(A + E)⊗e pseudo-Jahn–Teller model: lowest level of a sector

A level |s⟩ (σz = −1) and two degenerate levels |i⟩ (σz = +1) are mixed by two degenerate vibrations aᵢ. Their number of quanta, N = Σaᵢ†aᵢ, has no cut-off, and in units of one quantum
H = N + 2.5σz + 0.4Σᵢ(|s⟩⟨i| + |i⟩⟨s|)(aᵢ + aᵢ†).
Enclose the lowest energy E among the states that H connects to |s⟩ with no quanta.

Bounds are rounded outwards (lower ones down, upper ones up). Gaps, misses and percentage errors come from the printed numbers.

Rotations and reflections leave one state for each N: (Σaᵢ†²)ʲ on the starting state for N = 2j, and Σaᵢ†|i⟩⟨s| on that for N = 2j+1. Raising an |s⟩ state gives Σaᵢaᵢ† = N + 2 as the squared norm, and lowering it gives N. In this chain d(n) = ⟨n|H|n⟩ and β(n) = ⟨n−1|H|n⟩², counting sites from 0.
d(2j) = 2j − 2.5, β(2j) = 0.16(2j).
d(2j+1) = (2j+1) + 2.5 = 2j + 3.5, β(2j+1) = 0.16(2j+2).
Thus d = −2.5, 3.5, −0.5, 5.5, 1.5, 7.5, 3.5, 9.5, … and β = 0, 0.32, 0.32, 0.64, 0.64, 0.96, 0.96, 1.28, ….

For any weight q > 0, a link can lower the energy by at most qψ(n)² + (β/q)ψ(n−1)², by a completed square. So H ≥ diag R, with R(n) = d(n) − q(n) − β(n+1)/q(n+1) and q(0) = 0. The weights q(2j) = 2j and q(2j+1) = 2j+2 give
R(2j) = 2j − 2.5 − 2j − 0.16 = −2.66,
R(2j+1) = 2j + 3.5 − (2j+2) − 0.16 = 1.34.
So R = −2.66, 1.34, −2.66, 1.34, −2.66, … and E ≥ R(0) = −2.66.

Now keep sites 0 to 3 exact. For the tail, q(2j) = 0.8(2j) and q(2j+1) = 0.8(2j+2) give
R(2j) = 2j − 2.5 − 0.8(2j) − 0.2 = 0.4j − 2.7,
R(2j+1) = 2j + 3.5 − 0.8(2j+2) − 0.2 = 0.4j + 1.7.
Beyond site 3, R(n) ≥ R(4) = −1.9 ≥ x = −2.5545, so there the pivots of H − x, eliminated inwards by p(n) = d(n) − x − β(n+1)/p(n+1), are at least q(n). From q(4) = 3.2, rounding down:
p(3): 8.0545 − 0.64/3.2 → 7.8545
p(2): 2.0545 − 0.64/7.8545 → 1.973
p(1): 6.0545 − 0.32/1.973 → 5.8923
p(0): 0.0545 − 0.32/5.8923 → 0.0001
All are positive, so E ≥ −2.5545. The state ψ = (200, −19, 6, −1) has Σψ² = 40398 and Σdψ² = −100000 + 1263.5 − 18 + 5.5 = −98749, and the links subtract 2(3800√0.32 + 114√0.32 + 6√0.64) ≥ 4437.7, so ⟨H⟩ ≤ (−98749 − 4437.7)/40398 ≤ −2.5542.

The coupling lowers the level by S = d(0) − E ≈ 0.0543. Each row is a separate certificate, whose pivots keep more digits than the worked ones.
last site kept | lower (pivots) | upper (chain cut there) | gap/S | time
1 | −2.5547 | −2.5528 | 0.035 | 3 ms
2 | −2.55441 | −2.55425 | 0.0029 | 4 ms
3 | −2.5543100 | −2.5543084 | 2.9e-5 | 5 ms
4 | −2.554309690 | −2.554309625 | 1.2e-6 | 3 ms

The bound −2.66 misses by 195% of S, of which 35% is ⟨R⟩ − R(0) and 65% the dropped squares. Uncertified, ⟨N⟩ ≈ 0.0107 and ⟨σz⟩ ≈ −0.982.

Second-order perturbation theory about site 0 gives −2.5 − 0.32/6 ≈ −2.5533333, which is too high by 1.8% of S. Fourth order adds (0.32/6²)(0.32/6 − 0.32/2) ≈ −0.0009481, and the sum, −2.5542814, is too high by 0.052% of S.

With the couplings scaled by λ, new round weights, and the miss and S taken from each row's upper bound:
λ | bound from the least R | E | its miss/S
0.25 | −2.51000 | [−2.50334, −2.50333] | 200%
0.5 | −2.5400 | [−2.5134, −2.5133] | 201%
1.5 | −2.860 | [−2.626, −2.625] | 188%
2 | −3.140 | [−2.731, −2.730] | 178%
3 | −3.940 | [−3.083, −3.082] | 147%